He₂³⁺ at a bond length of 2 in a spheroidal cavity: a two-sided bound from Temple's inequality, and the terms that raise the lower bound

An electron moves around two fixed nuclei on the z axis: A, of charge 2, at z = −1, and B, of charge 2, at z = 1. Its distances are a from A and b from B. A hard wall confines it to a + b ≤ 4. E is the ground-state energy. In atomic units, without the constant Coulomb energy between A and B,
  H = −∇²/2 + V, with V = −2/a − 2/b.
The task is to bound E from both sides, without a basis set. Proved bounds are rounded outwards at each step, starting from unrounded values. The window and the final percentages come from the printed energies, and a number after “at most” is rounded up.

The configurations are |a − b| ≤ 2 ≤ a + b ≤ 4. Let c = (a² + b² − 4)/(2ab), the cosine of the angle between the directions to A and B. The lowest state is unique and has no nodes, so it is a function of a and b that is symmetric in a and b. With Δ = ∇²,
  |∇a|² = 1, |∇b|² = 1, ∇a·∇b = c, Δa = 2/a, Δb = 2/b.

Let E₁ be the next level among states of this form, or the start of their continuum if there is none. On these states (H − E)(H − E₁) ≥ 0, as no level lies between. For a trial state with mean ⟨H⟩ < E₁ and variance σ² = ⟨H²⟩ − ⟨H⟩², that gives
  ⟨H⟩ − σ²/(E₁ − ⟨H⟩) ≤ E ≤ ⟨H⟩ (Temple's inequality).
E₁ may be replaced by a proved lower bound that is still above ⟨H⟩, but not by a variational estimate, which is too high. So first bound E₁ from below.

Share the kinetic energy between K = −κ∇²/2 − 2/a − 2/b and L = −η²∇²/2, with κ + η² = 1.
Take K first, without the wall. In every state of this symmetry ⟨1/a⟩ = ⟨1/b⟩, so both nuclei may be put at A. Dropping the condition on parity can then only lower each level. The result is hydrogen-like, with levels −8/(κn²), and among all states with this angular momentum about the axis there is one with n = 1 below those with n = 2. So its two lowest levels are at least K₀ = −8/κ and K₁ = −2/κ.
Now take L. The spheroid lies inside a sphere of radius 2, which has lower levels. The kinetic energy's levels are η²j²/8, where for the two lowest of this symmetry j is the first zero of the Bessel function of order 1/2 (j² > 9.86) or 5/2 (j² > 33.21). So its two lowest levels are at least L₀ = 1.232η² and L₁ = 4.151η².
By Weyl's inequality, E₁ is at least K₁ + L₀ and at least K₀ + L₁. Scan η from 0 to 0.95 in steps of 0.05. Some of the results, including the best, are:
  η | K₁ + L₀ | K₀ + L₁
  0 | −2.00 | −8.00
  0.3 | −2.09 | −8.42
  0.6 | −2.69 | −11.01
  0.9 | −9.53 | −38.75
The best is η = 0, which proves E₁ ≥ −2.00.

So use E₁ ≥ −2. Now take ψ = wP exp(−S), where w = 4 − a − b vanishes on the wall. For any function g,
  H(g exp(−S)) = (Wg + ∇S·∇g − Δg/2) exp(−S), with W = V + ΔS/2 − |∇S|²/2.
The variance is the mean square of Hψ/ψ − ⟨H⟩, the deviation of the local energy. Each round shows how much of it lies in a few regions, but chooses its term by scanning a fixed list of 13 terms for P and 3 for S, with S limited to three terms in all. A constant in a denominator is tried at two values, and the better is used. Terms are ranked by the lower bound that they give. The best term, one of the next four, the one with the lowest ⟨H⟩ and a few drawn at random are shortlisted and optimized more thoroughly, and the best of them is kept. A large variational calculation, which is no part of the proof, is done first to set the regions and the constants, to measure gains and to judge when to stop.
The tables below are only computed. Those of the shortlists use unrounded values, and leave out near-ties with the best. For each state that is kept, P is optimized again after S is rounded, and ⟨H⟩ and σ² are enclosed by quadrature with rigorous error bounds.

Start with S = 0.7(a + b) and P = 1.
Then ⟨H⟩ ≈ −2.6249 and σ² ≤ 1.39. Temple's correction is at most 1.39/0.624 ≤ 2.23, which proves −4.86 ≤ E ≤ −2.624.

Round 1. The variance in a few regions, which may overlap, is:
  region | probability | share of σ² | mean deviation there
  min(a, b) < 0.24 | 3% | 60% | −3.9
  min(a, b) > 1.1 | 16% | 7% | 0.14
  c < −0.8 | 14% | 11% | 0.6
With all the parameters optimized again for each shortlisted term:
  term | its coefficient | ⟨H⟩ | σ² | lower bound
  (a − b)⁶ in P | 0.0072 | −2.7430 | 0.688 | −3.668
  a(a − b)² + b(b − a)² in P | 0.22 | −2.8678 | 0.423 | −3.355
  (a − b)² in S | −0.22 | −2.8924 | 0.106 | −3.012
  (a + b)² in P | 0.047 | −2.6340 | 1.35 | −4.77
Keep (a − b)² in S. Rounded, S = 0.6(a + b) − 0.23(a − b)² and P = 1.
Then ⟨H⟩ ≈ −2.8934 and σ² ≤ 0.107. Temple's correction is at most 0.107/0.893 ≤ 0.120, which proves −3.014 ≤ E ≤ −2.893.

Round 2. The variance in a few regions, which may overlap, is:
  region | probability | share of σ² | mean deviation there
  min(a, b) < 0.24 | 7% | 16% | −0.16
  min(a, b) > 1.1 | 11% | 32% | 0.08
  c < −0.8 | 10% | 10% | −0.13
With all the parameters optimized again for each shortlisted term:
  term | its coefficient | ⟨H⟩ | σ² | lower bound
  (a − b)² in P | 0.22 | −2.8971 | 0.0792 | −2.985
  1/(3 + a) + 1/(3 + b) in P | −50 | −2.8922 | 0.0934 | −2.997
  (a + b)² in S | −0.077 | −2.8926 | 0.0364 | −2.933
  (a + b)³ in P | 0.015 | −2.8932 | 0.0446 | −2.943
Keep (a + b)² in S, although (a − b)² in P gives a lower ⟨H⟩. Rounded, S = a + b − 0.216(a − b)² − 0.077(a + b)² and P = 1.
Then ⟨H⟩ ≈ −2.89272 and σ² ≤ 0.0364. Temple's correction is at most 0.0364/0.892 ≤ 0.0409, which proves −2.9337 ≤ E ≤ −2.8927.

Round 3. The variance in a few regions, which may overlap, is:
  region | probability | share of σ² | mean deviation there
  min(a, b) < 0.24 | 7% | 19% | −0.18
  min(a, b) > 1.1 | 11% | 12% | 0.16
  c < −0.8 | 10% | 20% | 0.13
With all the parameters optimized again for each shortlisted term:
  term | its coefficient | ⟨H⟩ | σ² | lower bound
  1/(0.5 + a)² + 1/(0.5 + b)² in P | −0.011 | −2.89573 | 0.0258 | −2.9246
  (a − b)² in P | 0.23 | −2.90001 | 0.00299 | −2.9033
  (a − b)⁶ in P | −0.0011 | −2.89886 | 0.0106 | −2.9106
  ab in P | 0.31 | −2.89590 | 0.0309 | −2.9304
Keep (a − b)² in P. Rounded, S = a + b − 0.087(a − b)² − 0.078(a + b)² and P = 1 + 0.23(a − b)².
Then ⟨H⟩ ≈ −2.899970 and σ² ≤ 0.00310. Temple's correction is at most 0.00310/0.899 ≤ 0.00345, which proves −2.90342 ≤ E ≤ −2.89996.

Round 4. The variance in a few regions, which may overlap, is:
  region | probability | share of σ² | mean deviation there
  min(a, b) < 0.24 | 8% | 19% | −0.023
  min(a, b) > 1.1 | 10% | 22% | 0.018
  c < −0.8 | 10% | 5% | 0.024
With all the parameters optimized again for each shortlisted term:
  term | its coefficient | ⟨H⟩ | σ² | lower bound
  1/(1 + a + b) in P | −0.27 | −2.899976 | 0.00293 | −2.90323
  1/(0.5 + a)² + 1/(0.5 + b)² in P | −0.0079 | −2.900046 | 0.00216 | −2.90245
  (a − b)⁶ in P | −0.00028 | −2.900018 | 0.00293 | −2.90327
  1/(0.5 + a) + 1/(0.5 + b) in P | −0.045 | −2.900048 | 0.00196 | −2.90222
  1/(3 + a)³ + 1/(3 + b)³ in P | −12 | −2.900104 | 4.71×10⁻⁴ | −2.90063
Keep 1/(3 + a)³ + 1/(3 + b)³ in P. Rounded, S = 1.4(a + b) − 0.102(a − b)² − 0.123(a + b)² and P = 1 + 0.165(a − b)² − 12.6(1/(3 + a)³ + 1/(3 + b)³).
Then ⟨H⟩ ≈ −2.9001062 and σ² ≤ 4.74×10⁻⁴. Temple's correction is at most 4.74×10⁻⁴/0.900 ≤ 5.27×10⁻⁴, which proves −2.900634 ≤ E ≤ −2.900106.
In one more round, the best term closes less than a fifth of the gap from the last table's best bound to the large calculation's E, so stop here.

The window is 5.3×10⁻⁴ wide. The large variational calculation gives E ≈ −2.900142 and E₁ ≤ 0 (computed). So 93% of the window lies below E, and a better bound on E₁ could cut Temple's correction by at most 69%.